A lower bound worked in full for AlF₂⁻ with Al–F1 at 2.5 Å, (4e, 4o)

The model geometry is C2v, with these bond lengths in Å: each Al–F 1.73. Angle: F1–Al–F2 101°. From there Al–F1 is set to 2.5 Å, the pieces moving rigidly. H is the Coulomb Hamiltonian of 4 electrons in the 4 natural orbitals of a ¹A′ CASSCF/cc-pVDZ solution, with 14 inner orbitals (11 a′, 3 a″) kept full.

Orbitals (Cs labels; main atomic weights; outer means beyond the valence shells):
1 (a′): on F1; F1 2p 81%
2 (a′): on Al; Al 3s 76%, Al 3p 19%
3 (a″): Al 3pπ
4 (a′): partly outer

With E_pq = Σ_σ a†_pσ a_qσ, and leaving out the constant energy of the nuclei and inner orbitals, H = Σ h_pq E_pq + ½ Σ (pq|rs)(E_pq E_rs − δ_qr E_ps). The integrals below, rounded to whole millihartrees (mEh), define this finite model, whose lower bounds say nothing about the continuum. Those not related to them by permutation symmetry are zero.
h₁₁ = −1564, h₂₂ = −893, h₃₃ = −697, h₄₄ = −522, h₁₂ = −34, h₁₄ = −202, h₂₄ = −115
(11|11) = 804, (22|22) = 353, (33|33) = 362, (44|44) = 597, (11|22) = 216, (11|33) = 207, (11|44) = 662, (22|33) = 344, (22|44) = 245, (33|44) = 238
(12|12) = 14, (13|13) = 2, (14|14) = 192, (23|23) = 87, (24|24) = 24, (34|34) = 6
(11|12) = 72, (11|14) = 231, (11|24) = 86, (12|14) = 45, (12|22) = −16, (12|24) = 7, (12|33) = −18, (12|44) = 45, (13|23) = −9, (13|34) = −1, (14|22) = −15, (14|24) = 26, (14|33) = −20, (14|44) = 162, (22|24) = −16, (23|34) = −10, (24|33) = −13, (24|44) = 74

Enclose its lowest singlet energy E by a trial state and a certificate short enough to check.

Energy bounds are rounded outwards (lower ones down, upper ones up), and floors on eigenvalues and the certificate's constant are rounded down. Gaps come from the printed energies.

The determinant Φ with occupations |2200⟩ has E₀ = 2h₁₁ + 2h₂₂ + (11|11) + (22|22) + 4(11|22) − 2(12|12) = −2921. These orthogonal functions have its spin:
E₃₂²Φ/2, with coupling to Φ (23|23) = 87, lies −2h₂₂ + 2h₃₃ − (22|22) + (33|33) − 4(11|22) + 4(11|33) + 2(12|12) − 2(13|13) = 389 above it
E₄₁²Φ/2, with coupling to Φ (14|14) = 192, lies −2h₁₁ + 2h₄₄ − (11|11) + (44|44) − 4(11|22) + 4(22|44) + 2(12|12) − 2(24|24) = 1973 above it
E₃₁²E₄₂²Φ/4, with coupling to Φ 0
E₄₁E₄₂Φ, with squared norm 2 and coupling to Φ 2(14|24) = 52
On Φ and these, H − E₀ has the lower triangle [0; 87, 389; 192, 0, 1973; 0, 192, 87, 2382; 52, 0, −28, 18, 3690]. The coefficients 1, −0.21, −0.1, 0.02, −0.01 give E ≤ −2921 − 39.7973/1.0547 ≤ −2958.73. Full CI, which is numerically exact, gives E ≤ −2959.302, so the correlation energy E₀ − E is 38.302 mEh.

On 4 electrons, H is a sum over pairs of K = (h + h′)/3 + v, where h and h′ act on the pair's two electrons and v is their repulsion. A singlet has on average 3 singlet and 3 triplet pairs. Each costs at least K's lowest eigenvalue for its spin (the D condition). The normalized pair 11 has 2×(−1564)/3 + 804 = −238.7, and 12 has (−1564 − 893)/3 + 216 ± 14. Here are K's blocks, as rounded lower triangles, each with a floor on its eigenvalues that was proved by exact elimination.
Singlet 11, 12, 14, 22, 24, 33, 44: [−238.7; 85.8, −589.0; 231.5, 92.7, 158.7; 14.0, −38.7, 9.9, −242.3; 63.6, −75.3, 59.7, −76.8, −202.7; 2.0, −12.7, −1.4, 87.0, −14.1, −102.7; 192.0, 36.8, 133.9, 24.0, 50.4, 6.0, 249.0] ≥ −638.6
Singlet 13, 23, 34: [−544.7; −38.3, −99.0; −88.3, −61.3, −162.3] ≥ −569.7
Triplet 12, 14, 24: [−617.0; 2.7, −225.3; 89.3, 7.7, −250.7] ≥ −637.7
Triplet 13, 23, 34: [−548.7; −20.3, −273.0; 86.3, 41.3, −174.3] ≥ −570.5
So E ≥ −3×638.6 − 3×637.7 = −3828.9, a gap of 2270% of the correlation energy.

Holes give the Q condition. The full shell has the Fock elements F₁₁ = −1564 + 804 + 2×216 − 14 + 2×207 − 2 + 2×662 − 192 = 1202, F₂₂ = −893 + 353 + 2×216 − 14 + 2×344 − 87 + 2×245 − 24 = 945, F₃₃ = −697 + 362 + 2×207 − 2 + 2×344 − 87 + 2×238 − 6 = 1148, F₄₄ = −522 + 597 + 2×662 − 192 + 2×245 − 24 + 2×238 − 6 = 2143, F₁₂ = 59, F₁₄ = 115 and F₂₄ = 54, and the energy tr(h + F) = 1762. Its 4 holes have −F for h and the same repulsion, and form 3 singlet and 3 triplet pairs.
Singlet 11, 12, 14, 22, 24, 33, 44: [2.7; 74.0, −485.7; 272.5, 113.0, −261.0; 14.0, −50.4, 9.9, −277.0; 63.6, −46.3, 51.3, −48.1, −760.3; 2.0, −12.7, −1.4, 87.0, −14.1, −403.3; 192.0, 36.8, 174.9, 24.0, 79.2, 6.0, −831.7] ≥ −922.8
Singlet 13, 23, 34: [−574.3; −46.7, −266.7; −59.3, −41.0, −853.0] ≥ −869.3
Triplet 12, 14, 24: [−513.7; 23.0, −645.0; 60.3, −0.7, −808.3] ≥ −820.4
Triplet 13, 23, 34: [−578.3; −28.7, −440.7; 57.3, 21.0, −865.0] ≥ −877.7
So E ≥ 1762 − 3×922.8 − 3×877.7 = −3639.5, a gap of 1776%.

Subtracting squares first does better. Let γ_pq = ⟨E_pq⟩ and Γ_pq,rs = Σ_στ ⟨a†_pσ a†_qτ a_sτ a_rσ⟩ = Γ_qp,sr = Γ_rs,pq in a real state, so that ⟨H⟩ = Σ h_pq γ_pq + ½ Σ (pr|qs) Γ_pq,rs. ‖B‖² is ⟨B†B⟩ summed over any spin components, P†_pq = a†_p↑a†_q↓ + a†_q↑a†_p↓ (one term if p = q), and σ_pq = a†_p σ a_q with Pauli's matrices.
s₁ = ‖P†₁₁ + 0.6P†₁₄ + 0.2P†₁₂ + 0.11P†₄₄‖² = 1.8121 − 1.4γ₁₁ − 0.04γ₂₂ − 0.3721γ₄₄ − 0.4γ₁₂ − 1.332γ₁₄ − 0.24γ₂₄ + 0.5Γ₁₁,₁₁ + 0.04Γ₁₂,₁₂ + 0.04Γ₁₂,₂₁ + 0.36Γ₁₄,₁₄ + 0.36Γ₁₄,₄₁ + 0.00605Γ₄₄,₄₄ + 0.4Γ₁₁,₁₂ + 1.2Γ₁₁,₁₄ + 0.11Γ₁₁,₄₄ + 0.24Γ₁₂,₁₄ + 0.24Γ₁₂,₄₁ + 0.044Γ₁₂,₄₄ + 0.132Γ₁₄,₄₄
s₂ = ‖P†₂₂ + 0.21P†₃₃ + 0.06P†₁₁ + 0.03P†₄₄‖² = 1.0486 − 0.0036γ₁₁ − γ₂₂ − 0.0441γ₃₃ − 0.0009γ₄₄ + 0.0018Γ₁₁,₁₁ + 0.5Γ₂₂,₂₂ + 0.02205Γ₃₃,₃₃ + 0.00045Γ₄₄,₄₄ + 0.06Γ₁₁,₂₂ + 0.0126Γ₁₁,₃₃ + 0.0018Γ₁₁,₄₄ + 0.21Γ₂₂,₃₃ + 0.03Γ₂₂,₄₄ + 0.0063Γ₃₃,₄₄
s₃ = ‖P†₁₁ + 0.11P†₄₄ + 0.1P†₂₄ + 0.05P†₁₂‖² = 1.0371 − 1.0025γ₁₁ − 0.0125γ₂₂ − 0.0221γ₄₄ − 0.1γ₁₂ − 0.01γ₁₄ − 0.022γ₂₄ + 0.5Γ₁₁,₁₁ + 0.0025Γ₁₂,₁₂ + 0.0025Γ₁₂,₂₁ + 0.01Γ₂₄,₂₄ + 0.01Γ₂₄,₄₂ + 0.00605Γ₄₄,₄₄ + 0.1Γ₁₁,₁₂ + 0.2Γ₁₁,₂₄ + 0.11Γ₁₁,₄₄ + 0.01Γ₁₂,₂₄ + 0.01Γ₁₂,₄₂ + 0.011Γ₁₂,₄₄ + 0.022Γ₂₄,₄₄
s₄ = ‖σ₁₁ + 0.74σ₂₂‖² = 3γ₁₁ + 1.6428γ₂₂ − 3Γ₁₁,₁₁ − 1.48Γ₁₂,₁₂ − 2.96Γ₁₂,₂₁ − 1.6428Γ₂₂,₂₂
s₅ = ‖P†₁₄ + 0.83P†₁₂ + 0.15P†₂₂‖² = 3.4003 − 1.6889γ₁₁ − 0.7114γ₂₂ − γ₄₄ − 0.249γ₁₂ − 1.66γ₂₄ + 0.6889Γ₁₂,₁₂ + 0.6889Γ₁₂,₂₁ + Γ₁₄,₁₄ + Γ₁₄,₄₁ + 0.01125Γ₂₂,₂₂ + 1.66Γ₁₂,₁₄ + 0.249Γ₁₂,₂₂ + 1.66Γ₁₂,₄₁ + 0.3Γ₁₄,₂₂
s₆ = ‖E₁₄ − 0.65E₁₂ + 0.1E₄₁‖² = 0.01γ₁₁ + 0.4225γ₂₂ + γ₄₄ − 1.3γ₂₄ + 0.4225Γ₁₂,₂₁ + 1.01Γ₁₄,₄₁ − 0.13Γ₁₁,₂₄ + 0.2Γ₁₁,₄₄ − 1.3Γ₁₂,₄₁
s₇ = ‖σ₄₄‖² = 3γ₄₄ − 3Γ₄₄,₄₄
s₈ = ‖σ₂₃ − 0.4σ₁₃ − 0.23σ₃₂‖² = 0.1587γ₂₂ + 3.48γ₃₃ − 0.32Γ₁₃,₁₃ − 0.16Γ₁₃,₃₁ − 2.1058Γ₂₃,₂₃ − 1.0529Γ₂₃,₃₂ − 0.552Γ₁₂,₃₃ + 1.6Γ₁₃,₂₃ + 0.8Γ₁₃,₃₂ + 1.38Γ₂₂,₃₃
s₉ = ‖P†₁₄ + 0.88P†₁₂ − 0.78P†₁₁ − 0.05P†₄₄‖² = 4.1597 − 2.3828γ₁₁ − 0.7744γ₂₂ − 1.0025γ₄₄ + 1.3728γ₁₂ + 1.66γ₁₄ − 1.76γ₂₄ + 0.3042Γ₁₁,₁₁ + 0.7744Γ₁₂,₁₂ + 0.7744Γ₁₂,₂₁ + Γ₁₄,₁₄ + Γ₁₄,₄₁ + 0.00125Γ₄₄,₄₄ − 1.3728Γ₁₁,₁₂ − 1.56Γ₁₁,₁₄ + 0.039Γ₁₁,₄₄ + 1.76Γ₁₂,₁₄ + 1.76Γ₁₂,₄₁ − 0.088Γ₁₂,₄₄ − 0.1Γ₁₄,₄₄
s₁₀ = ‖P†₁₂ + 0.36P†₂₄ − 0.09P†₁₁ + 0.03P†₄₄‖² = 2.2682 − 1.0081γ₁₁ − 1.1296γ₂₂ − 0.1305γ₄₄ + 0.18γ₁₂ − 0.72γ₁₄ − 0.0216γ₂₄ + 0.00405Γ₁₁,₁₁ + Γ₁₂,₁₂ + Γ₁₂,₂₁ + 0.1296Γ₂₄,₂₄ + 0.1296Γ₂₄,₄₂ + 0.00045Γ₄₄,₄₄ − 0.18Γ₁₁,₁₂ − 0.0648Γ₁₁,₂₄ − 0.0027Γ₁₁,₄₄ + 0.72Γ₁₂,₂₄ + 0.72Γ₁₂,₄₂ + 0.06Γ₁₂,₄₄ + 0.0216Γ₂₄,₄₄

In ⟨H⟩ − 414s₁ − 199s₂ − 421s₃ − 31.7s₄ − 41s₅ − 80.2s₆ − 61.6s₇ − 21.1s₈ − 17s₉ − 11s₁₀, these coefficients change:
constant: −1.8121×414 − 1.0486×199 − 1.0371×421 − 3.4003×41 − 4.1597×17 − 2.2682×11 ≥ −1630.58
γ₁₁: −1564 + 1.4×414 + 0.0036×199 + 1.0025×421 − 3×31.7 + 1.6889×41 − 0.01×80.2 + 2.3828×17 + 1.0081×11 ≈ −536.69
γ₂₂: −893 + 0.04×414 + 199 + 0.0125×421 − 1.6428×31.7 + 0.7114×41 − 0.4225×80.2 − 0.1587×21.1 + 0.7744×17 + 1.1296×11 ≈ −706.73
γ₃₃: −697 + 0.0441×199 − 3.48×21.1 ≈ −761.65
γ₄₄: −522 + 0.3721×414 + 0.0009×199 + 0.0221×421 + 41 − 80.2 − 3×61.6 + 1.0025×17 + 0.1305×11 ≈ −563.99
γ₁₂: −68 + 0.4×414 + 0.1×421 + 0.249×41 − 1.3728×17 − 0.18×11 ≈ 124.59
γ₁₄: −404 + 1.332×414 + 0.01×421 − 1.66×17 + 0.72×11 ≈ 131.36
γ₂₄: −230 + 0.24×414 + 0.022×421 + 1.66×41 + 1.3×80.2 + 1.76×17 + 0.0216×11 ≈ 81.1
Γ₁₁,₁₁: 402 − 0.5×414 − 0.0018×199 − 0.5×421 + 3×31.7 − 0.3042×17 − 0.00405×11 ≈ 74.03
Γ₁₂,₁₂: 216 − 0.04×414 − 0.0025×421 + 1.48×31.7 − 0.6889×41 − 0.7744×17 − 11 ≈ 192.89
Γ₁₂,₂₁: 14 − 0.04×414 − 0.0025×421 + 2.96×31.7 − 0.6889×41 − 0.4225×80.2 − 0.7744×17 − 11 ≈ 3.93
Γ₁₃,₁₃: 207 + 0.32×21.1 ≈ 213.75
Γ₁₃,₃₁: 2 + 0.16×21.1 ≈ 5.38
Γ₁₄,₁₄: 662 − 0.36×414 − 41 − 17 = 454.96
Γ₁₄,₄₁: 192 − 0.36×414 − 41 − 1.01×80.2 − 17 ≈ −96.04
Γ₂₂,₂₂: 176.5 − 0.5×199 + 1.6428×31.7 − 0.01125×41 ≈ 128.62
Γ₂₃,₂₃: 344 + 2.1058×21.1 ≈ 388.43
Γ₂₃,₃₂: 87 + 1.0529×21.1 ≈ 109.22
Γ₂₄,₂₄: 245 − 0.01×421 − 0.1296×11 ≈ 239.36
Γ₂₄,₄₂: 24 − 0.01×421 − 0.1296×11 ≈ 18.36
Γ₃₃,₃₃: 181 − 0.02205×199 ≈ 176.61
Γ₄₄,₄₄: 298.5 − 0.00605×414 − 0.00045×199 − 0.00605×421 + 3×61.6 − 0.00125×17 − 0.00045×11 ≈ 478.13
Γ₁₁,₁₂: 144 − 0.4×414 − 0.1×421 + 1.3728×17 + 0.18×11 ≈ −38.38
Γ₁₁,₁₄: 462 − 1.2×414 + 1.56×17 = −8.28
Γ₁₁,₂₂: 14 − 0.06×199 = 2.06
Γ₁₁,₂₄: 90 − 0.2×421 + 0.13×80.2 + 0.0648×11 ≈ 16.94
Γ₁₁,₃₃: 2 − 0.0126×199 ≈ −0.51
Γ₁₁,₄₄: 192 − 0.11×414 − 0.0018×199 − 0.11×421 − 0.2×80.2 − 0.039×17 + 0.0027×11 ≈ 83.12
Γ₁₂,₁₄: 172 − 0.24×414 − 1.66×41 − 1.76×17 = −25.34
Γ₁₂,₂₂: −32 − 0.249×41 ≈ −42.21
Γ₁₂,₂₄: 14 − 0.01×421 − 0.72×11 = 1.87
Γ₁₂,₃₃: −18 + 0.552×21.1 ≈ −6.35
Γ₁₂,₄₁: 90 − 0.24×414 − 1.66×41 + 1.3×80.2 − 1.76×17 = −3.08
Γ₁₂,₄₂: −30 − 0.01×421 − 0.72×11 = −42.13
Γ₁₂,₄₄: 52 − 0.044×414 − 0.011×421 + 0.088×17 − 0.06×11 ≈ 29.99
Γ₁₃,₂₃: −36 − 1.6×21.1 = −69.76
Γ₁₃,₃₂: −18 − 0.8×21.1 = −34.88
Γ₁₄,₂₂: 14 − 0.3×41 = 1.7
Γ₁₄,₄₄: 324 − 0.132×414 + 0.1×17 ≈ 271.05
Γ₂₂,₃₃: 87 − 0.21×199 − 1.38×21.1 ≈ 16.09
Γ₂₂,₄₄: 24 − 0.03×199 = 18.03
Γ₂₄,₄₄: 148 − 0.022×421 − 0.0216×11 ≈ 138.5
Γ₃₃,₄₄: 6 − 0.0063×199 ≈ 4.75
Sharing each, unrounded, among its equal moments gives new integrals, and a new K.
Singlet 11, 12, 14, 22, 24, 33, 44: [−209.74; 2.23, −217.65; 25.11, −0.69, −7.98; 2.06, −0.48, 1.20, −213.92; 11.98, 1.76, 91.77, −3.51, −165.84; −0.51, −4.49, −1.41, 16.09, −14.14, −154.54; 83.12, 21.21, 222.62, 18.03, 117.05, 4.75, 580.27] ≥ −218.89
Singlet 13, 23, 34: [−213.65; −31.55, 8.19; 0.89, −9.48, −197.88] ≥ −218.07
Triplet 12, 14, 24: [−225.51; 2.39, 184.11; 0.11, 39.77, −202.57] ≥ −225.53
Triplet 13, 23, 34: [−224.41; 3.33, −210.24; −2.89, −10.52, −209.88] ≥ −225.19
So E ≥ −1630.58 − 3×218.89 − 3×225.53 = −2963.84, a gap of 12%, and with the short trial state −2963.84 ≤ E ≤ −2958.73.

What each square buys, with the weights optimized afresh each time:
square | E ≥ with those up to it | E ≥ with all but it
s₁ | −3263 | −3349
s₂ | −3090.7 | −3038.8
s₃ | −3020.0 | −3078.7
s₄ | −3016.7 | −3014.9
s₅ | −2995.8 | −2984.6
s₆ | −2976.3 | −2990.0
s₇ | −2973.7 | −2967.0
s₈ | −2970.6 | −2972.5
s₉ | −2965.9 | −2970.6
s₁₀ | −2963.5 | −2965.9

A semidefinite program over all squares of aa, a†a† and a†a (DQG) certifies −2959.471 (a gap of 0.44%, in 0.02 s). Adding T1 and T2′, the sums of two squares of cubic operators whose three-electron terms cancel, gives −2959.303 (exact but for rounding).